The best order of 7 unequal inverse-square repellers in a linear harmonic trap

7 classical particles move on the x axis: 3 of kind A (charge q = 3, trap energy 1.5x²), 3 of kind B (charge q = 4, trap energy 2x²) and 1 of kind C (charge q = 9, trap energy 4.5x²). A pair at distance r adds qq′/r². Find the order in the ground state, and enclose its energy E₀.

Bounds, including the cost of other orders, are rounded outwards (lower ones down, upper ones up), and the closest rival's energy down and its slack up. Percentages come from the printed bounds.

Clusters first. Write each trap energy as kx²/2. The k total 30, so Lagrange's identity bounds the trap energy below by Σ_pairs kk′r²/60, and each pair can be minimized alone.
pair | number | energy | best r | minimum
AA | 3 | (3/20)r² + 9/r² | 2.783 | 2.323790
AB | 9 | (1/5)r² + 12/r² | 2.783 | 3.098387
AC | 3 | (9/20)r² + 27/r² | 2.783 | 6.971370
BB | 3 | (4/15)r² + 16/r² | 2.783 | 4.131182
BC | 3 | (3/5)r² + 36/r² | 2.783 | 9.295160
So E₀ ≥ 96.04. The sum of a triple's three such pair energies has the minimum (certified as below) AAA 8.5381 (×1), ABA 10.2470 (×9), ACA 18.3712 (×3), ABB 12.5206 (×9), ACB 22.0898 (×9), BBB 15.1789 (×1), BCB 26.2501 (×3). Each pair lies in 5 triples, and dividing the total by 5 gives E₀ ≥ 112.25. The 35 clusters of 4, divided by 10, give 128.70. The 21 clusters of 5, divided by 10, give 142.18.

In a fixed order each pair energy is convex in x′ − x, so it lies above its tangent at trial positions, a constant force 2qq′/r³. The particles then decouple. With G the net force on one from the others, minimizing kx²/2 − Gx gives E ≥ E_trial − Σ (kx − G)²/(2k) for that whole order. Take AABCBBA at −4.05, −2.81, −1.62, −0.11, 1.39, 2.64, 4. For each later particle, a row gives the distance, the pair energy and the force on that particle.
A₁ | 1.24, 5.853, 9.441 | 2.43, 2.032, 1.673 | 3.94, 1.739, 0.883 | 5.44, 0.405, 0.149 | 6.69, 0.268, 0.08 | 8.05, 0.139, 0.035
A₂ | 1.19, 8.474, 14.242 | 2.7, 3.704, 2.743 | 4.2, 0.68, 0.324 | 5.45, 0.404, 0.148 | 6.81, 0.194, 0.057
B₃ | 1.51, 15.789, 20.912 | 3.01, 1.766, 1.173 | 4.26, 0.882, 0.414 | 5.62, 0.38, 0.135
C₄ | 1.5, 16, 21.333 | 2.75, 4.76, 3.462 | 4.11, 1.598, 0.778
B₅ | 1.25, 10.24, 16.384 | 2.61, 1.762, 1.35
B₆ | 1.36, 6.488, 9.541
particle | G | kx | slack
A₁ | −12.261 | −12.15 | 0.0021
A₂ | −8.073 | −8.43 | 0.021
B₃ | −6.719 | −6.48 | 0.0071
C₄ | −1.035 | −0.99 | 0.00011
B₅ | 5.245 | 5.56 | 0.012
B₆ | 10.947 | 10.56 | 0.019
A₇ | 11.896 | 12 | 0.0018
The rows' pair energies sum to 10.436 + 13.456 + 18.817 + 22.358 + 12.002 + 6.488, and the trap adds 83.555. The minimum for AABCBBA is therefore in [167.048, 167.113].

trial for AABCBBA | lower | upper | gap/E₀
equal spacing 1.3 from −4, matched to the equilibrium | 104 | 171 | 40%
equilibrium rounded to 0.1 | 164.0 | 167.3 | 2.0%
equilibrium rounded to 0.01 | 167.048 | 167.113 | 0.039%
equilibrium rounded to 0.001 | 167.10974 | 167.11006 | 0.00019%
Measured from the final upper bound, the cluster bounds leave 43%, 33%, 23% and 15%.

The closest rival, ABACBBA, taken at −4.02, −2.67, −1.51, −0.1, 1.39, 2.65, 4, has the unbalanced forces 0.003, 0.046, 0.355, −0.71, 0.473, −0.269, 0.111, so it can't go below its energy less its slack, 167.640 − 0.089 = 167.551. Certifying all 70 orders (up to reflection) at their equilibria, in interval arithmetic, took 0.1 s. The table has the lowest 14 and the highest two.
rank | order | spacings | E, at least
1 | AABCBBA | 1.24, 1.18, 1.51, 1.50, 1.26, 1.36 | 167.11004
2 | ABACBBA | 1.35, 1.16, 1.40, 1.50, 1.26, 1.35 | 167.636
3 | AABBCBA | 1.23, 1.16, 1.18, 1.47, 1.60, 1.38 | 168.19
4 | AABCBAB | 1.24, 1.18, 1.51, 1.49, 1.15, 1.28 | 168.42
5 | AACBBBA | 1.27, 1.52, 1.47, 1.17, 1.24, 1.34 | 168.58
6 | AAACBBB | 1.24, 1.09, 1.41, 1.48, 1.23, 1.39 | 168.81
7 | AABCABB | 1.24, 1.18, 1.51, 1.39, 1.14, 1.38 | 168.86
8 | ABABCBA | 1.34, 1.14, 1.09, 1.46, 1.60, 1.38 | 168.93
9 | ABACBAB | 1.35, 1.16, 1.40, 1.49, 1.15, 1.28 | 168.94
10 | ABBCAAB | 1.35, 1.25, 1.49, 1.39, 1.06, 1.27 | 169.00
11 | ABBACBA | 1.34, 1.23, 1.08, 1.36, 1.60, 1.38 | 169.03
12 | AABBCAB | 1.23, 1.16, 1.18, 1.47, 1.48, 1.31 | 169.30
13 | ABACABB | 1.35, 1.16, 1.40, 1.38, 1.13, 1.38 | 169.39
14 | AAABCBB | 1.23, 1.07, 1.10, 1.47, 1.57, 1.41 | 169.54
69 | BBBAAAC | 1.36, 1.18, 1.03, 0.94, 0.97, 1.41 | 183.25
70 | BBAAABC | 1.35, 1.09, 0.95, 0.94, 1.04, 1.52 | 183.53
The first equilibrium's energy is at most 167.11005. So 167.11004 ≤ E₀ ≤ 167.11005, and the ground state is AABCBBA. Any inequivalent order costs at least 0.52 more, about 0.31% of E₀.